The 2sσ level of LiHe⁴⁺ at R = 0.8 bohr

An electron in ℝ³ has H = −½Δ − 3/r_A − 2/r_B in atomic units, with A and B fixed 0.8 apart. In ξ = (r_A+r_B)/0.8 and η = (r_B−r_A)/0.8, 2sσ has axial angular momentum m = 0, one node in ξ and no node in η. We enclose the 2sσ eigenvalue E.

Bounds are rounded outwards (lower ones down, upper ones up). Gaps and percentages come from the printed numbers, unless stated otherwise.

At R = 0 the level is the 2s state of charge 5, at −25/8. At large R, 2sσ becomes A's n = 2 parabolic state with n₁ = 1, n₂ = 0, at −9/8.

With E = −(25/8)p², 2r_Ar_B(H−E) splits into
X = −∂(ξ²−1)∂ + p²(ξ²−1) − 4ξ on ξ > 1 and Y = −∂(1−η²)∂ + p²(1−η²) − 0.8η on |η| < 1.
Let α be X's second eigenvalue, and β Y's lowest. Both grow with p, and they cancel at the p of 2sσ. So any p and λ with α ≥ λ ≥ −β prove E ≥ −(25/8)p², and the reverse inequalities prove the reverse.

For a lower bound take p = 0.86 and λ = −0.36, and put ν = 4/2p = 100/43 and x = 1.72(ξ−1). Expand in Laguerre functions, f = e^(−x/2) Σ cₖLₖ(x). X is the diagonal 3.44(k+1/2) − ν(ν−1) − 4, plus D†D with D = x d/dx + x/2 − 57/43. D†D is a sum of squares that link neighbouring k. Dropping the squares that reach k ≥ 3 can only lower X + 0.36. It leaves a diagonal tail ≥ 5.31 and this form, exact in the proof and rounded here:
−5.003c₀² − 1.563c₁² + 1.877c₂² + (1.326c₀ + c₁)² + (0.3256c₁ + 2c₂)².
Gaussian elimination, here and below on the exact form, gives the pivots −3.25 (c₀), 0.0847 (c₁), 0.869 (c₂). Each negative one counts an eigenvalue under λ, and with one negative pivot, α ≥ −0.36.

On series Σ (2l+1)uₗPₗ(η) of Legendre polynomials, Y − 0.36 has the form Σ [(2l+1)(l²+l−1.16)uₗ² + 0.8(l+1)(uₗ−uₗ₊₁)² + 0.7396(l+1)(l+2)(uₗ−uₗ₊₂)²/(2l+3)]. Dropping the squares that reach l ≥ 4 leaves a tail ≥ 18.84 and this symmetric 4×4 band matrix:
l | diagonal | to l+1 | to l+2 | pivot
0 | 0.1331 | −0.8 | −0.4931 | 0.133
1 | 5.808 | −1.6 | −0.8875 | 0.998
2 | 28.69 | −2.4 | – | 5.99
3 | 79.17 | – | – | 71.4
With no negative pivot, β ≥ 0.36 and E ≥ −(25/8)(0.86)² ≥ −2.312.

For an upper bound keep every square, but set the coefficients with k ≥ 3 or l ≥ 4 to zero, which can only raise α and β. At p = 0.855, λ = −0.4 and ν = 400/171, X + 0.4 gives
−5.023c₀² − 1.603c₁² + 1.817c₂² + (1.339c₀ + c₁)² + (0.3392c₁ + 2c₂)² + (−0.6608c₂)²,
with pivots −3.23 (c₀), 0.0678 (c₁), −0.530 (c₂), so α < −0.4. Y − 0.4 gives Σ [(2l+1)(l²+l−1.2)uₗ² + 0.8(l+1)(uₗ−uₗ₊₁)² + 0.731025(l+1)(l+2)(uₗ−uₗ₊₂)²/(2l+3)], which is about −0.14 at (u₀, u₁, u₂, u₃) = (5, 1, 0, 0). So β < 0.4 and E < −2.284.

Keeping N Laguerre and L Legendre terms, and tuning p, gives these bounds on E. The spreads are the distances between the two bounds on α, and on β, at the true p.
N | L | α spread | β spread | lower | upper | gap/(−E) | time
0 | 0 | – | – | −3.59 | none | – | 4 ms
3 | 2 | 0.004 | 0.5 | −2.54 | −2.29 | 11% | 6 ms
3 | 4 | 0.004 | 0.0008 | −2.3052 | −2.3030 | 0.095% | 6 ms
4 | 6 | 0.0005 | 9×10⁻⁸ | −2.30417 | −2.30397 | 0.0087% | 6 ms
5 | 6 | 7×10⁻⁵ | 9×10⁻⁸ | −2.304095 | −2.304065 | 0.0013% | 8 ms
6 | 6 | 1×10⁻⁵ | 9×10⁻⁸ | −2.3040831 | −2.3040777 | 0.00023% | 5 ms
8 | 6 | 7×10⁻⁷ | 9×10⁻⁸ | −2.30408060 | −2.30408029 | 1.3×10⁻⁵% | 6 ms
10 | 8 | 5×10⁻⁸ | <10⁻¹¹ | −2.304080438 | −2.304080416 | 9.5×10⁻⁷% | 8 ms
The first row, with no squares, solves 6p + 2/p − 4/p² = 4.8. With long cuts but one whole group of squares omitted, the bound is −2.89 without D†D (25% too low), −2.60 without 0.8(1−η) (13% too low) and −2.53 without p²(1−η²) (9.8% too low).

Uncertified, the eigenfunctions of X and Y for 2sσ have ⟨ξ⟩ = 2.400, ⟨ξ²⟩ = 7.985, ⟨η⟩ = 0.286 and ⟨η²⟩ = 0.381. So ⟨1/r_A⟩ = (5/2)(2.400 + 0.286)/(7.985 − 0.381) = 0.883, ⟨1/r_B⟩ = (5/2)(2.400 − 0.286)/(7.985 − 0.381) = 0.695. Their unrounded values give ⟨−½Δ⟩ = 1.74 and, by the virial theorem, dE/dR = 0.71.

Stretching LiHe⁴⁺ in 2sσ, cuts that reach a gap of 0.01% before rounding give:
R | p | N | L | E
0.4 | 0.46 | 5 | 4 | [−2.6649, −2.6647]
0.8 | 0.86 | 4 | 5 | [−2.3042, −2.3039]
1.2 | 1.2 | 4 | 5 | [−2.0718, −2.0716]
2 | 1.9 | 4 | 6 | [−1.8012, −1.8010]
3 | 2.7 | 3 | 7 | [−1.6261, −1.6259]
6 | 5.0 | 3 | 9 | [−1.4102, −1.4100]